Three bosons in a box, in one dimension

Three bosons (ħ = m = 1) move in the continuum between hard walls at x = ±8. They have the softened dipolar repulsion w(r) = 1/(r² + 1)^(3/2). E is the lowest level, and E′ the second level.

Bounds, including those on one-particle levels and Onsager's cost, are rounded outwards (lower ones down, upper ones up). Gaps come from the printed numbers.

The lowest one-particle levels are:
orbital | free wavenumber | energy | certified at least
1 | (1/16)π | 0.019 | 0.019
2 | (1/8)π | 0.077 | 0.077
3 | (3/16)π | 0.173 | 0.173
4 | (1/4)π | 0.308 | 0.308
5 | (5/16)π | 0.482 | 0.481
Dropping w gives E ≥ 3 × 0.019 = 0.057.

Onsager: w is positive definite, so the three particles with countercharges 0.3, 0.5 and 0.3 at −4.5, 0 and 4.5 have energy ≥ 0, self-terms included. In place of their repulsion, v gains 0.3w(|x + 4.5|) + 0.5w(|x|) + 0.3w(|x − 4.5|), at a cost of ½(3 + 0.3² + 0.5² + 0.3²)w(0) + 0.3w(4.5) + 0.09w(9) ≤ 1.719. The new levels give E ≥ 3 × 0.176 − 1.719 = −1.191, worse than dropping w.

A preliminary trial state gives E ≤ 0.29. Bazley's inequality w ≥ P[P(w + c)⁻¹P]⁻¹P − c holds for any projection P and shift c > 0. If P keeps the orbital products with energy under the cutoff 0.29 + 3c, all others stay at or above 0.29, and a finite matrix gives the bound. Projected singly, the pairs in the orbitals (1,1,1), even or odd under exchange, would trade means for harmonic means:
pair | number | ⟨w⟩ | 1/⟨1/(w + 0.1)⟩ − 0.1
(1,1) even | 3 | 0.179 | 0.059
First order is about 0.057 + 3 × 0.179 ≈ 0.594. The cutoff 0.59 keeps 17 states and gives 0.246. The best trial state's main configurations in the first eight orbitals have these uncertified weights.
orbitals | energy | in that matrix's lowest state | in the best trial state
(1,1,1) | 3 × 0.019 = 0.057 | 0.6383 | 0.4553
(1,2,2) | 0.019 + 2 × 0.077 = 0.173 | 0.1837 | 0.2245
(1,1,3) | 2 × 0.019 + 0.173 = 0.211 | 0.1482 | 0.1869
(3,3,3) | 3 × 0.173 = 0.519 | 0.0066 | 0.0260
(2,3,4) | 0.077 + 0.173 + 0.308 = 0.558 | 0.0074 | 0.0239
(2,2,3) | 2 × 0.077 + 0.173 = 0.327 | 0.0072 | 0.0177
(2,2,5) | 2 × 0.077 + 0.481 = 0.635 | left out | 0.0154
all others | – | 0.0086 | 0.0503

Rayleigh–Ritz gives upper bounds, and gaps are relative to w's effect, 0.229.
c | cutoff | states | lower | upper | gap | time
0.1 | 0.59 | 17 | 0.246 | 0.325 | 34% | 20 ms
0.3 | 1.19 | 46 | 0.276 | 0.290 | 6.1% | 20 ms
0.7 | 2.39 | 129 | 0.2837 | 0.2865 | 1.2% | 30 ms
1.5 | 4.79 | 360 | 0.28541 | 0.28580 | 0.17% | 70 ms
3 | 9.29 | 954 | 0.285661 | 0.285703 | 0.018% | 0.36 s
So 0.285661 ≤ E ≤ 0.285703. The trial state has ⟨Σw⟩ ≈ 0.106 and largest natural occupations 2.118, 0.577, 0.244, 0.044.

The same method encloses the other states.
state | bound without w | main orbitals and weight | lower | upper | minus E
second level | 0.115 | (1,1,2), 40% | 0.412204 | 0.412266 | [0.126501, 0.126605]
third level | 0.173 | (1,2,4), 25% | 0.498885 | 0.498976 | [0.213182, 0.213315]

Other repulsions give:
w | E | E′ − E
0.1/(r² + 1)^(3/2) | [0.10445, 0.10449] | [0.06825, 0.06833]
0.25/(r² + 1)^(3/2) | [0.15569, 0.15580] | [0.08176, 0.08200]
0.5/(r² + 1)^(3/2) | [0.21449, 0.21467] | [0.09963, 0.10006]
1.5/(r² + 1)^(3/2) | [0.32897, 0.32907] | [0.14446, 0.14474]